40 particles with the Yukawa repulsion exp(−2r)/r in a periodic 2D cell

40 identical classical particles lie in a periodic cell of area 40, which is a 60° rhombus. They and their images interact by v(r) = exp(−2r)/r. Enclose e₀, the least value of the energy per particle e.

Bounds, including those on the frustration, are rounded outwards (lower ones down, upper ones up). Gaps come from the printed bounds.

The edges are 6.796, 6.796, and the wave exp(2πik·x) with indices (n₁ n₂) has k² = q/34.641, where q = n₁² + n₂² − n₁n₂. Take Ewald's split v = s + w with s = ∫ exp(−τr²) exp(−1/τ) dτ/√(πτ) over τ > π, and let a hat denote the Fourier transform. Then e = b + ½ Σ s(r) + ½ Σ m ŵ(k). The first sum is over a particle's partners and images, averaged over particles, and the second over k ≠ 0, with m = |Σ exp(2πik·x)|²/1600. The constant is b = [ŵ(0) − w(0)]/2 = 0.36505. Both sums are nonnegative, so e₀ ≥ 0.3650.

A Bravais lattice fits if its reciprocal basis has integer indices with determinant ±40. The best found are:
basis | q | first three r (partners) | ½ Σ s | ½ Σ m ŵ | e, at most
(3 −4) (7 4) | 37, 37 | 1.033 (4), 1.177 (2), 1.699 (2) | 0.01638592 | 0.01426411 | 0.39571
(1 6) (7 2) | 31, 39 | 0.946 (2), 1.061 (2), 1.359 (2) | 0.020726 | 0.017765 | 0.40355
(2 6) (8 4) | 28, 48 | 0.899 (2), 1.177 (2), 1.225 (2) | 0.0244 | 0.0207 | 0.4102
(6 2) (1 7) | 28, 43 | 0.899 (2), 1.114 (2), 1.391 (2) | 0.0250 | 0.0212 | 0.4113
None of 304 numerical descents beats the first.

Following Delsarte and Yudin, move a function g(x) = Σ g_k cos(2πk·x)/40 from the first sum to the second. Both stay nonnegative if g lies below s summed over images and g_k ≥ −ŵ(k), and the bound rises by [g₀ − g(0)]/2. Linear programs find g, and Taylor bounds on boxes prove the inequality. Gaps are relative to the 0.0307 between b and the upper bound. Unused waves have g_k = 0, so their ½ Σ m ŵ is dropped, which is listed for the best trial on the same scale. The relaxed (dual) optimum can give an unused wave an impossible m ≤ −0.002, and the first with k² < 5.5 is named.
q up to | waves | lower bound | gap | dropped | violated | seconds
9 | 36 | 0.3672 | 93% | 46% | m(4 2) = −0.25 | 0.1
21 | 84 | 0.3776 | 59% | 46% | m(5 5) = −0.38 | 0.1
37 | 138 | 0.3799 | 51% | 6.0% | m(7 7) = −0.11 | 0.2
76 | 282 | 0.39350 | 7.2% | under 0.1% | m(10 7) = −0.16 | 0.2
112 | 420 | 0.39375 | 6.4% | under 0.1% | m(12 10) = −0.013 | 0.4
172 | 636 | 0.39376 | 6.4% | under 0.1% | m(15 11) = −0.027 | 0.7
So 0.39376 ≤ e₀ ≤ 0.39571.

Some waves of the best certificate, with m averaged over those related by symmetry (uncertified; 0 means zero within the solvers' tolerance):
indices | number | q | k | ŵ | ŵ + g_k | m, relaxed | m, trial
(1 1) | 6 | 1 | 0.170 | 1.01 | 1.07 | 0 | 0
(2 1) | 6 | 3 | 0.294 | 0.639 | 0.676 | 0 | 0
(2 2) | 6 | 4 | 0.340 | 0.522 | 0.552 | 0 | 0
(4 3) | 12 | 13 | 0.613 | 0.121 | 0.117 | 0 | 0
(4 4) | 6 | 16 | 0.680 | 0.0799 | 0.0711 | 0 | 0
(5 3) | 12 | 19 | 0.741 | 0.0537 | 0.0432 | 0 | 0
(5 4) | 12 | 21 | 0.779 | 0.0416 | 0.0300 | 0 | 0
(5 5) | 6 | 25 | 0.850 | 0.0253 | 0.0135 | 0 | 0
(6 3) | 6 | 27 | 0.883 | 0.0199 | 0.00944 | 0 | 0
(6 4) | 12 | 28 | 0.899 | 0.0176 | 0.00743 | 0 | 0
(6 5) | 12 | 31 | 0.946 | 0.0124 | 0.00311 | 0 | 0
(6 6) | 6 | 36 | 1.019 | 0.00696 | 0.00027 | 0 | 0
(7 4) | 12 | 37 | 1.033 | 0.00621 | 0.00017 | 0 | 0.33
(7 5) | 12 | 39 | 1.061 | 0.00496 | 0 | 0.37 | 0
(7 6) | 12 | 43 | 1.114 | 0.00317 | 0 | 0.11 | 0
(8 4) | 6 | 48 | 1.177 | 0.00184 | 0 | 0.038 | 0.33
(7 7) | 6 | 49 | 1.189 | 0.00165 | 0.00061 | 0 | 0
(8 5) | 12 | 49 | 1.189 | 0.00165 | 0.00018 | 0 | 0
(8 6) | 12 | 52 | 1.225 | 0.00119 | 0.00062 | 0 | 0
(8 7) | 12 | 57 | 1.283 | 0.000699 | 0.0013 | 0 | 0
Over all waves, and from unrounded values, the trial's ½ Σ (ŵ + g_k) m is 32% of the gap, with 18% from (7 4), and its pairs' s − g is the rest.

The infinite triangular crystal has e = 0.393543. This cell provably frustrates it, by between 0.00021 and 0.0022 per particle.